Low levels of a charge screened by an exponential cloud, bounded by tangent power laws

In the continuum in three dimensions, H = −½∇² + V(r) in atomic units, with V(r) = −(1/r + 0.05)e^(−0.1r). A level (n,ℓ) has n radial nodes and angular momentum ℓ. Bound (0,0), (0,1), (1,0), (0,2), (1,1), (2,0), (2,1) and (3,0), with errors relative to each level's binding energy.

Bounds are rounded outwards (lower ones down, upper ones up). Errors and gaps come from the printed numbers.

Here V′ = (1/r² + 0.1/r + 0.005)e^(−0.1r) is positive, and V″ = −(2/r³ + 0.2/r² + 0.01/r + 0.0005)e^(−0.1r). If V is a convex function of h(r), each tangent c + a h lies below V and bounds every level from below, by min–max. Concavity gives upper bounds. Any contact radius t is valid. The tables round the best t, and give the tangent's a and c, the level in the potential a h, and the bound that results. Errors are measured from the middle of the node count's intervals, in the last table.

For h = −1/r, rV″ + 2V′ = −0.0005r e^(−0.1r) is negative, so V is concave in h. Then a = (1 + 0.1t + 0.005t²)e^(−0.1t) and c = 0.005(10 + t)e^(−0.1t). The Coulomb levels give E ≤ c − 0.5a²/N², with N = n + ℓ + 1. This is best where t³V′ = (t + 0.1t² + 0.005t³)e^(−0.1t) equals N².
level | N | t | a | c | level of a h | upper | error
(0,0) | 1 | 1 | 0.999845 | 0.049766 | −0.499845 | −0.45007 | 0.034%
(0,1) | 2 | 4 | 0.992074 | 0.046922 | −0.123026 | −0.07610 | 0.94%
(1,0) | 2 | 4 | 0.99207 | 0.04692 | −0.12303 | −0.0761 | 1.7%
(0,2) | 3 | 9.7 | 0.9251 | 0.03734 | −0.04755 | −0.0102 | 13%
(1,1) | 3 | 9.7 | 0.9251 | 0.03734 | −0.04755 | −0.0102 | 25%
(2,0) | 3 | 9.7 | 0.9251 | 0.03734 | −0.04755 | −0.0102 | 29%
No tangent was found that puts (2,1) or (3,0) appreciably below the threshold.

From below, V ≥ −1/r gives E ≥ −0.5/N²: −0.500 for (0,0), −0.1250 for (0,1), −0.1250 for (1,0), −0.0556 for (0,2), −0.0556 for (1,1), −0.0556 for (2,0), −0.0313 for (2,1) and −0.0313 for (3,0).

A validated node count gives the true levels. They are shown with the gap between the best bounds above (or the threshold, for want of an upper one), the uncertified mean radius, and the local power 1 + rV″/V′ there:
level | E between | envelope gap | ⟨r⟩ | power
(0,0) | −0.450222 and −0.450221 | 11% | 1.50 | −1.00
(0,1) | −0.076826 and −0.076825 | 64% | 5.08 | −1.04
(1,0) | −0.077453 and −0.077452 | 63% | 6.10 | −1.06
(0,2) | −0.01175 and −0.01174 | 387% | 11.8 | −1.29
(1,1) | −0.013511 and −0.013510 | 336% | 14.1 | −1.41
(2,0) | −0.014321 and −0.014320 | 317% | 15.1 | −1.47
(2,1) | −0.00003296 and −0.00003295 | 95000% | 62.3 | −5.54
(3,0) | −0.0004654 and −0.0004653 | 6730% | 44.6 | −3.88

Of the seven steps between these levels in order of energy, the envelopes prove (0,0) < (1,0) and (0,1) < (2,0). Concavity in −1/r itself (Baumgartner–Grosse–Martin) puts (1,0) below (0,1), (1,1) below (0,2), (2,0) below (1,1) and (3,0) below (2,1), in fact by 0.00063, 0.0018, 0.00081 and 0.00043.